Error bounds on the dipole moment μ_z of MgF⁻

MgF⁻ has a bond of 1.85 Å, with z pointing from Mg to F. Ĥ is the Coulomb Hamiltonian of 10 electrons (12 more are frozen) in 8 orbitals: 5σ² 6σ² 2π⁴ 7σ² of Hartree–Fock (RHF) in aug-cc-pVDZ, and the span of their 3 most occupied MP2 natural virtuals. Its rounded integrals define a finite-basis problem, not the continuum one. Energies are in mEh, with totals counted from E(RHF) = −299.133 Eh. The Fock levels are 5σ −1266 (93% on F), 6σ −387 (97% on F), 2π −357 (98% on F), 7σ −41 (99% on Mg), 3π 904 and 8σ 1188. Percentages are uncertified weights of orbitals on atoms and, below, of vectors in excitations i → a of the RHF determinant (only the largest are listed).

ψ is the lowest of 328 ¹A₁ states (in C₂v), and A is the dipole moment μ_z, Σqz over all charges q, about the centre of nuclear charge (in D). Operators are projected on these states. Enclose ⟨A⟩ in ψ from the means E, a and standard deviations σ, Δ of Ĥ, A in trial states φ: configuration interaction truncated by excitation rank. A sharp floor under the second level may be used. Bounds are rounded outwards. Widths are taken from the printed bounds; other table entries, intermediate steps and diagnostics use unrounded values.

As an exception, ratios quoted in the text come from the printed numbers. Bounds on sin θ and the margin after ± are rounded up, and the worst-case cos θ down.

The one-electron matrix of A has the rounded eigenvalues −6.57, −5.01 (×2), −4.02, −2.6, −1.83 (×2), 7.99, and the frozen electrons add 27.91. Filling the unrounded ones from either end with 5 pairs gives A₋ = −18.6 ≤ A ≤ A₊ = 23.4. Shell by shell, RHF gives 27.909 (frozen electrons) − 2×4.909 (5σ) − 2×4.941 (6σ) − 4×4.945 (2π) + 2×7.647 (7σ) ≈ 3.72. The determinant's Δ² = 2×1.73² (7σ → 8σ) + 4×0.444² (2π → 3π) + 2×0.468² (5σ → 8σ) + 2×0.395² (6σ → 8σ) ≈ 2.74², and its σ² = 478² is 46% 6σ 2π → 3π 8σ, 36% 2π² → 3π² and 12% 6σ² → 8σ². The second ¹A₁ level (97% 2π → 3π), rounded down, is β = 735. A verified Cholesky factorization of Ĥ − β plus a rank-one term proves that only ψ lies below it (this step needs the whole matrix, and is not timed below).

Write ψ = φ cos θ + χ sin θ, with χ ⊥ φ. Any admixture of levels above β adds to the spread of φ's energy, so (Temple, Eckart) tan θ ≤ σ/(β − E), which for CISD is 134.5/(735 + 78.5): at worst, sin θ = 0.1632 and cos θ = 0.9865. If B ⪰ 0 has mean b in φ, Cauchy–Schwarz gives ⟨B⟩ ≥ ⟨ψ|B|φ⟩²/b ≥ (b cos θ − Δ sin θ)²/b for a positive bracket (Weinhold). Here a = 3.89 and Δ = 2.792. For B = A + 18.6 the bracket is 22.49×0.9865 − 2.792×0.1632 = 21.73, so ⟨A⟩ ≥ −18.6 + 21.73²/22.49 ≈ 2. For B = 23.4 − A the bracket is 19.51×0.9865 − 2.792×0.1632 = 18.79, so ⟨A⟩ ≤ 23.4 − 18.79²/19.51 ≈ 5.4. Without Δ, the bound a ± (A₊ − A₋) sin θ = 3.89 ± 6.86 is 4.6 times as wide.

The same steps for each trial state, with the milliseconds taken to find it, give:
φ | dimension | ms | E | σ | a | Δ | sin θ ≤ | lower | upper
RHF | 1 | <0.1 | 0.0 | 478 | 3.72 | 2.74 | 0.546 | −5.4 | 12.0
CISD | 44 | 0.2 | −78.5 | 135 | 3.89 | 2.79 | 0.164 | 2.4 | 5.4
CISDT | 127 | 0.4 | −79.8 | 103 | 3.88 | 2.78 | 0.126 | 2.8 | 4.9
CISDTQ | 251 | 2 | −81.9 | 30.9 | 3.89 | 2.80 | 0.0378 | 3.64 | 4.14
CISDTQ5 | 309 | 2 | −82.0 | 5.31 | 3.893 | 2.80 | 0.00650 | 3.855 | 3.930

The RHF value, 3.7228, is first excluded by CISDTQ5, and that proves that correlation in this space raises ⟨A⟩ by 0.132 to 0.208 D. ⟨A⟩ is positive, as CISD is the first to prove. The width at CISDTQ5 is 44% of 0.170, the distance from RHF's 3.723 to the uncertified true 3.893.

Diagonalization (uncertified) gives E₀ = −82.05 and ⟨A⟩ = 3.8926, and locates the slack. For some of the trial states, the table compares the bound on sin θ that an exact E₀ would allow with the true value, and then shows what the error χ is made of and how much it changes ⟨A⟩:
φ | E − E₀ | Eckart's √((E − E₀)/(β − E₀)) | true sin θ | χ | unsigned cosine of χ and (A − a)φ | linear term, sin 2θ ⟨χ, Aφ⟩ | ⟨A⟩ − a
CISD | 3.5 | 0.066 | 0.028 | 57% quadruples | 0.058 | −0.0091 | −0.0018
CISDT | 2.2 | 0.053 | 0.023 | 88% quadruples | 0.099 | 0.013 | 0.017
CISDTQ | 0.15 | 0.014 | 0.0050 | 92% 5-fold excitations | 0.0053 | −0.00015 | 0.00016
CISDTQ5 | 0.0042 | 0.0023 | 0.00079 | 97% 6-fold excitations | 0.017 | 7.3×10⁻⁵ | 8.2×10⁻⁵

At CISDT, the bound on sin θ is 5.5 times the truth: it allows for an error only 817 above E₀, while the root-mean-square excitation is 4520. For CISDT, (A − a)φ is 88% singles and χ mainly quadruples, and taking the two as parallel overstates the linear term 10-fold.

With CISDTQ5's sin θ ≤ 0.00650, other observables are bounded too:
observable | range | RHF | a | Δ | lower | upper
number of promoted electrons, the total occupation of the orbitals that RHF leaves empty | [0, 6] | 0 | 0.0615 | 0.351 | 0.0570 | 0.0664
spatial extent, Σr² over the 10 active electrons, about the centre of nuclear charge (in a₀²) | [57, 141.4] | 102.56 | 102.94 | 12.4 | 102.77 | 103.10

Varying Mg–F, with new orbitals, CISDTQ5 gives:
Mg–F | β − E | σ | sin θ ≤ | range | a | Δ | lower | upper
1.60 Å | 794 | 3.60 | 0.00454 | [−16, 25.4] | 4.996 | 2.31 | 4.974 | 5.018
1.85 Å | 817 | 5.31 | 0.00650 | [−18.6, 23.4] | 3.893 | 2.80 | 3.855 | 3.930
2.20 Å | 855 | 6.93 | 0.00810 | [−22.6, 20] | 1.94 | 3.25 | 1.88 | 2.00
2.50 Å | 857 | 8.07 | 0.00942 | [−27.7, 16] | 0.09 | 3.44 | 0.02 | 0.16
3.00 Å | 861 | 9.50 | 0.0111 | [−36.5, 9.1] | −2.92 | 3.34 | −3.01 | −2.84

So ⟨A⟩ falls at each step from 1.60 Å to 3.00 Å, and it has opposite signs at 2.50 Å and 3.00 Å.